A waveguide of width 4 with two bulges

x | 0 | 1 | 3 | 9 | 11 | 17 | 20 | 24 | 27
ceiling | 4 | 2 | −1 | −2 | 0 | −2 | 2 | 2 | 2
floor | 0 | −2 | −4 | −4 | −5 | −4 | −3 | −3 | −2

Two hard walls run straight between these heights, and level beyond them. Bound the eigenvalues λₙ of −∇² below the continuum.

Bounds are rounded outwards (lower ones down, upper ones up). Gaps and percentages come from the printed numbers.

The continuum's edge is π²/16 = 0.6168503. A cross-section of width w costs at least V = π²/w², so the lowest level of −f″ + Vf is a lower bound. Trial states f(x) times the local transverse ground state instead see W = V + (π²(a² + ab + b²)/3 + (a − b)²/4)/w², where a and b are the floor's and ceiling's slopes. So every level of −f″ + Wf is an upper bound (Born–Huang).

x | w | a, b | Ww²
0 to 1 | 4 | −2, −2 | 5π² = 49.35
1 to 3 | 4 to 3 | −1, −3/2 | 31π²/12 + 1/16 = 25.56
3 to 9 | 3 to 2 | 0, −1/6 | 109π²/108 + 1/144 = 9.968
9 to 11 | 2 to 5 | −1/2, 1 | 5π²/4 + 9/16 = 12.90
11 to 17 | 5 to 2 | 1/6, −1/3 | 37π²/36 + 1/16 = 10.21
17 to 20 | 2 to 5 | 1/3, 4/3 | 16π²/9 + 1/4 = 17.80
20 to 24 | 5 | 0, 0 | π² = 9.870
24 to 27 | 5 to 4 | 1/3, 0 | 28π²/27 + 1/36 = 10.26

At the energy edge − κ², the solution that decays on the left starts with f′/f = κ. By Sturm, a level lies lower exactly if f has a node or ends with f′/f < −κ. In unit steps, integrate with each step's least V at κ = 0.38, and with its largest W at κ = 0.28. The integration carries unrounded values.

to x | w there | least V | f′/f | largest W | f′/f
1 | 4 | 0.617 | 0.380 | 3.084 | 1.506
2 | 7/2 | 0.617 | 0.380 | 2.086 | 1.264
3 | 3 | 0.806 | 0.507 | 2.840 | 1.504
4 | 17/6 | 1.097 | 0.722 | 1.242 | 0.933
5 | 8/3 | 1.229 | 0.842 | 1.402 | 0.930
6 | 5/2 | 1.388 | 0.939 | 1.595 | 1.015
7 | 7/3 | 1.579 | 1.038 | 1.831 | 1.124
8 | 13/6 | 1.813 | 1.145 | 2.123 | 1.247
9 | 2 | 2.102 | 1.266 | 2.492 | 1.388
10 | 7/2 | 0.806 | 0.731 | 3.225 | 1.629
11 | 5 | 0.395 | 0.372 | 1.053 | 0.864
12 | 9/2 | 0.395 | 0.212 | 0.504 | 0.442
13 | 4 | 0.487 | 0.187 | 0.638 | 0.377
14 | 7/2 | 0.617 | 0.276 | 0.833 | 0.481
15 | 3 | 0.806 | 0.461 | 1.134 | 0.699
16 | 5/2 | 1.097 | 0.709 | 1.633 | 0.996
17 | 2 | 1.579 | 1.003 | 2.552 | 1.390
18 | 3 | 1.097 | 0.830 | 4.449 | 1.964
19 | 4 | 0.617 | 0.540 | 1.977 | 1.253
20 | 5 | 0.395 | 0.296 | 1.112 | 0.844
21 | 5 | 0.395 | 0.166 | 0.395 | 0.367
22 | 5 | 0.395 | 0.074 | 0.395 | 0.156
23 | 5 | 0.395 | −0.006 | 0.395 | 0.004
24 | 5 | 0.395 | −0.086 | 0.395 | −0.146
25 | 14/3 | 0.395 | −0.182 | 0.471 | −0.252
26 | 13/3 | 0.453 | −0.246 | 0.547 | −0.326
27 | 4 | 0.526 | −0.256 | 0.641 | −0.331

The first ends above −0.38 with no node, so no level is below 0.4724. The second ends below −0.28, so λ₁ ≤ 0.5385. These and finer steps give these levels, where with V only the first is a bound:

step | levels with V | with W
1 | 0.4773 | 0.5365
1/4 | 0.4896 | 0.5215
1/32 | 0.4936 | 0.5177

Cutting off a lead 1.5 widths down with a Robin wall of coefficient κ leaves a tail that costs at least its threshold minus κ². So λₙ is at least the smaller of that and the cut region's n-th level, which finite elements bound by Lehmann–Goerisch. The same functions, with tails that decay at the rate κ, give upper bounds. Binding is the edge minus the upper bound.

n | κ | lower | upper | binding/edge | gap/binding
1 | 0.3222 | 0.512951 | 0.512952 | 16.8% | 0.00096%

Neumann cuts at x = 0 and 27 leave level 2 at or above 0.7577, so exactly one level lies below the edge. Of the binding energy of λ₁, in steps of 1/32, V gives 119%, and W gives 95%.